Ising model on the hyperkagome lattice, with J₁, J₂, J₂′, J₂″, J₂‴ and J₃

The infinite hyperkagome lattice has sites (1,−1,−1), (2,0,−1), (−1,1,−1), (1,0,0), (0,1,0), (−1,2,0), (−1,−1,1), (0,0,1), (2,2,1), (0,−1,2), (2,1,2), (1,2,2), repeated with periods (4,0,0), (0,4,0) and (0,0,4), with metric R² = x² + y² + z². Each site has a spin σ = ±1, and H = Σ J σᵢσⱼ, counting each pair once, with couplings labelled by symmetry class.

class | R² | example | pairs per site
1 | 2 | (1,0,0) to (0,1,0) | 2
2 | 6 | (2,0,−1) to (0,1,0) | 2
2′ | 6 | (1,0,0) to (−1,−1,1) | 1
2″ | 6 | (0,1,0) to (2,2,1) | 1
2‴ | 6 | (1,0,0) to (2,2,1) | 1
3 | 8 | (1,0,0) to (3,2,0) | 2

Bound the ground-state energy per site, E₀, for (J₁, J₂, J₂′, J₂″, J₂‴, J₃) = (6, −2, 1, 1, 6, 1) and (−20, 7, 3, 4, −7, 6).

With spatial averages C = ⟨σᵢσⱼ⟩, the energy per site is E = 2J₁C₁ + 2J₂C₂ + J₂′C₂′ + J₂″C₂″ + J₂‴C₂‴ + 2J₃C₃. An inequality that holds in every state of a small cluster can be averaged over all the cluster's symmetry images. That makes it a linear constraint on these moments in any configuration, periodic or not. Below, a, b, c, … are the values on a cluster's sites, in order, and brackets give the classes of their pairs. Each step adds a constraint that the last optimum violates, and minimizes E again. The steps were picked from a wider search, with the final certificate known.

For (6, −2, 1, 1, 6, 1), E = 12C₁ − 4C₂ + C₂′ + C₂″ + 6C₂‴ + 2C₃. Term by term, E ≥ −26 at the moments (C₁, C₂, C₂′, C₂″, C₂‴, C₃) = (−1, 1, −1, −1, −1, −1).
On the equilateral triangle a (1,0,0), b (0,1,0), c (0,0,1) [all pairs in class 1], ⟨(a+b+c)²⟩ = 3 + 6C₁ ≥ 1, as the sum is odd, so L₁ = 1 + 3C₁ ≥ 0. It was −2 at the last optimum; now linear programming gives E ≥ −18 at (−1/3, 1, −1, −1, −1, −1).
On the equilateral triangle a (−1,2,0), b (0,0,1), c (−2,1,2) [ab, ac in class 2; bc in 2‴], (b+c−a)² ≥ 1 gives L₂ = 1 − 2C₂ + C₂‴ ≥ 0. It was −2; now E ≥ −14 at (−1/3, 0, −1, −1, −1, −1).
On (1,0,0), (2,−2,1), (0,0,1) [ac in 1; ab in 2‴; bc in 3], (a+b+c)² ≥ 1 gives L₃ = 1 + C₁ + C₂‴ + C₃ ≥ 0. It was −4/3; now E ≥ −34/3 at (−1/3, 0, −1, −1, −1, 1/3).
On (1,0,0), (0,1,0), (2,2,1) [ab in 1; bc in 2″; ac in 2‴], (a+b+c)² ≥ 1 gives L₄ = 1 + C₁ + C₂″ + C₂‴ ≥ 0. It was −4/3; now E ≥ −10 at (−1/3, 0, −1, 1/3, −1, 1/3).
On (1,−1,−1), (1,0,0), (0,1,0) [ab, bc in 1; ac in 2′], (a+b+c)² ≥ 1 gives L₅ = 1 + 2C₁ + C₂′ ≥ 0. It was −2/3; now E ≥ −28/3 at (−1/3, 0, −1/3, 1/3, −1, 1/3).
The certificate is E + 28/3 = (7/3)L₁ + 2L₂ + 2L₃ + L₄ + L₅ + (1 + C₂‴), in which no term is negative. From above, a search of periodic cells suggests σ = −1 only at (0,−1,−2), (1,2,−2), (0,3,−2), (2,5,−2), (2,0,−1), (3,−2,0), (1,0,0), (3,2,0), (1,4,0), (0,5,0), (0,0,1), (3,3,1), (1,2,2), (2,5,2), (1,−1,3), (2,0,3), (3,1,3), (1,3,3), (3,5,3), (0,5,4), (2,−2,5), (0,0,5), (2,2,5), (3,3,5), with periods (4,0,0), (0,8,0), (0,0,8) (48-site cell). Per cell 64 of 96, 48 of 96, 32 of 48, 16 of 48, 48 of 48 and 32 of 96 pairs are antiparallel, which matches the optimum, so E₀ = −28/3.
Relative to the ordering energy (a uniformly random configuration’s energy minus this one’s), 28/3, the gap went 179%, 93%, 50%, 21%, 7.1%, 0, and dropping one constraint reopens it to 50% (L₁), 43% (L₂), 29% (L₃), 14% (L₄) or 7.1% (L₅). As C₂′ = −1/3 − (2/3)L₁ + L₅, any configuration within ε of E₀ has −1/3 − (2/7)ε ≤ C₂′ ≤ −1/3 + ε.

For (−20, 7, 3, 4, −7, 6), E = −40C₁ + 14C₂ + 3C₂′ + 4C₂″ − 7C₂‴ + 12C₃. With L₁ to L₅, E ≥ −80 at (1, −1, −1, −1, 1, −1).
On (2,0,−1), (1,0,0), (0,1,0) [ab, bc in 1; ac in 2], (a−b+c)² ≥ 1 gives L₆ = 1 − 2C₁ + C₂ ≥ 0. It was −2; now E ≥ −52 at (1, 1, −1, −1, 1, −1).
On the sites of L₃, (b+c−a)² ≥ 1 gives L₇ = 1 − C₁ − C₂‴ + C₃ ≥ 0. It was −2; now E ≥ −36 at (3/5, 1/5, −1, −1, −3/5, −1).
On the sites of L₅, (a−b+c)² ≥ 1 gives L₈ = 1 − 2C₁ + C₂′ ≥ 0. It was −6/5; now E ≥ −33 at (0, −1, −1, −1, 0, −1).
On (1,2,−2), (1,0,0), (3,2,0) [all pairs in class 3], (a+b+c)² ≥ 1 gives L₉ = 1 + 3C₃ ≥ 0. It was −2; now E ≥ −89/3 at (0, −1, −1, −1, 2/3, −1/3).
On the sites of L₄, (b+c−a)² ≥ 1 gives L₁₀ = 1 − C₁ + C₂″ − C₂‴ ≥ 0. It was −2/3; now E ≥ −27 at (0, −1, −1, −1/3, 2/3, −1/3).
On (−2,0,−1), (−1,2,0), (0,0,1) [bc in 2; ab in 2′; ac in 3], (a+b+c)² ≥ 1 gives L₁₁ = 1 + C₂ + C₂′ + C₃ ≥ 0. It was −4/3; now E ≥ −80/3 at (1/3, −1/3, −1/3, −1/3, 1/3, −1/3).
On a (0,−1,−2), b (1,−1,−1), c (−2,0,−1), d (−1,1,−1), e (−1,−2,0), f (1,0,0), g (0,1,0), k (−1,−1,1), l (0,0,1), add these lines, whose means follow the arrows:
  −(ab + cd + ek + fg + fl + gl) − 2(bf + dg + kl) → −12C₁
  af + bl + cg + df + el + gk → 6C₂
  bg + dl + fk → 3C₂′
  ac + ae + ce → 3C₂″
  −(ad + be + ck) → −3C₂‴
  ag + bd + bk + cl + dk + ef → 6C₃
Over 2⁹ states the least sum is −9, so L₁₂ = 3 − 4C₁ + 2C₂ + C₂′ + C₂″ − C₂‴ + 2C₃ ≥ 0. It was −2/3; now E ≥ −238/9 at (5/9, 1/9, 1/9, −1/3, 1/9, −1/3).
On a (2,0,−1), b (1,0,0), c (0,1,0), d (2,2,1), e (2,1,2) [ab, bc, de in 1; ac in 2; be, cd in 2″; bd in 2‴; ad in 3; ce in a further class 3″, with R² = 8; ae in a further class 4, with R² = 10], ⟨(a−b+c+d−e)²⟩ = 5 − 6C₁ + 2C₂ + 4C₂″ − 2C₂‴ + 2C₃ − 2C₃″ − 2C₄ ≥ 1, so 2 − 3C₁ + C₂ + 2C₂″ − C₂‴ + C₃ − C₃″ − C₄ ≥ 0. On a (1,0,0), b (3,−1,1), c (0,0,1), d (2,2,1), e (2,1,2) [ac, de in 1; ab, ae, be in 2″; ad, ce in 2‴; cd in 3″; bc, bd in 4], ⟨(b+c+d−a−e)²⟩ = 5 − 4C₁ − 2C₂″ − 4C₂‴ + 2C₃″ + 4C₄ ≥ 1, so 2 − 2C₁ − C₂″ − 2C₂‴ + C₃″ + 2C₄ ≥ 0. On a (1,2,−2), b (2,0,−1), c (1,0,0), d (0,1,0), e (3,2,0), f (2,2,1) [bc, cd, ef in 1; ab, bd in 2; be in 2′; df in 2″; ad, cf in 2‴; ac, ae, bf, ce in 3; af, de in 4], ⟨(a−b+2c−d+e−f)²⟩ = 9 − 10C₁ − 2C₂′ + 2C₂″ − 6C₂‴ + 12C₃ − 4C₄ ≥ 1, so 4 − 5C₁ − C₂′ + C₂″ − 3C₂‴ + 6C₃ − 2C₄ ≥ 0. Adding these three with weights 2, 2 and 1 cancels C₃″ and C₄ and leaves L₁₃ = 12 − 15C₁ + 2C₂ − C₂′ + 3C₂″ − 9C₂‴ + 8C₃ ≥ 0. It was −8/9; now E ≥ −26 at (5/9, 1/9, 1/9, −13/27, −1/27, −1/3).
On a (1,2,−2), b (2,0,−1), c (1,0,0), d (0,1,0), e (−1,2,0), f (3,2,0), g (1,4,0), k (2,−2,1), l (0,0,1), m (4,0,1), o (2,2,1), p (0,−1,2), r (−2,1,2), s (2,1,2), t (1,2,2), u (0,3,2), v (2,0,3), w (0,1,4), add:
  −2(cd + cl + dl + os + ot + st) − 3(bc + de + fo + lp + sv + tu) → −30C₁
  bd + cp + el + fs + ou + tv − (ab + er + fm + gu + kp + vw) → 0, in class 2
  −2(bf + eu + pv) → −6C₂′
  2(cs + do + lt) → 6C₂″
  −(ad + ck + go + lr + ms + tw) − 2(co + dt + ls) → −12C₂‴
  3(bo + cf + du + et + lv + ps) + 2(ac + dr + gt + kl + mo + sw) + af + bm + eg + kv + pw + ru → 36C₃
  ae + bk + fg + mv + pr + uw − 2(ct + ds + lo) → 0, in class 3″
Over 2¹⁸ states the least sum is −30, so L₁₄ = 5 − 5C₁ − C₂′ + C₂″ − 2C₂‴ + 6C₃ ≥ 0. It was −8/27; now E ≥ −902/35 at (53/105, 1/105, 1/105, −23/105, 13/105, −1/3).
The certificate is E + 902/35 = (316/35)L₆ + (71/35)L₈ + (2/35)L₉ + (74/35)L₁₂ + (13/35)L₁₃ + (27/35)L₁₄. Take σ = +1 only at (1,2,−6), (0,3,−6), (1,−1,−5), (2,0,−5), (1,−2,−2), (0,3,−2), (2,5,−2), (1,−1,−1), (2,0,−1), (3,1,−1), (−1,−2,0), (7,−2,0), (1,0,0), (5,0,0), (0,1,0), (4,1,0), (−5,2,0), (3,2,0), (−2,−2,1), (6,−2,1), (−5,−1,1), (−1,−1,1), (7,−1,1), (0,0,1), (−6,2,1), (2,2,1), (3,3,1), (4,4,1), (−6,1,2), (1,2,2), (−2,5,2), (2,5,2), (−5,1,3), (1,3,3), (−2,4,3), (2,4,3), (3,5,3), (1,0,4), (0,1,4), (1,4,4), (0,0,5), (1,−2,6), (0,−1,6), (1,3,7), (1,4,8), (0,5,8), (0,4,9), with periods (4,0,4), (0,8,0), (8,0,−8) (96-site cell). Per cell 52 of 192, 104 of 192, 52 of 96, 52 of 96, 46 of 96 and 128 of 192 pairs are antiparallel, and the moments are (11/24, −1/12, −1/12, −1/12, 1/24, −1/3), so −902/35 ≤ E₀ ≤ −195/8. The gap, (74/35)·(1/8) + (13/35)·(7/4) + (27/35)·(5/8) = 391/280, comes from L₁₂ = 1/8, L₁₃ = 7/4 and L₁₄ = 5/8. The search did not close it.
Relative to the ordering energy, 195/8, the gap went 228%, 113%, 48%, 35%, 22%, 11%, 9.4%, 8.5%, 6.7%, 5.7%, and dropping one constraint widens it to 69% (L₆), 13% (L₈), 9.4% (L₁₂), 6.7% (L₁₃) or 6.7% (L₁₄). Dropping another loses only 0.013% (L₉) of that energy. The simpler choice of σ = −1 only at (2,0,−5), (3,1,−5), (1,2,−2), (0,3,−2), (1,3,−1), (3,−6,0), (1,0,0), (0,1,0), (1,4,0), (0,5,0), (3,6,0), (3,−5,1), (0,0,1), (2,2,1), (2,6,1), (3,7,1), (0,−5,2), (2,1,2), (1,2,2), (1,3,3), (0,0,5), (2,1,6), (2,0,7), (3,1,7), with periods (4,0,0), (0,4,4), (0,8,−8) (48-site cell) has moments (1/3, −1/3, 0, 0, 1/3, −1/3), so the certificate's nonzero terms are L₈ = 1/3, L₁₃ = 2/3 and L₁₄ = 2/3, and it lies (71/35)·(1/3) + (13/35)·(2/3) + (27/35)·(2/3) = 151/105 above the lower bound.

The searches whose results were kept took 1 s.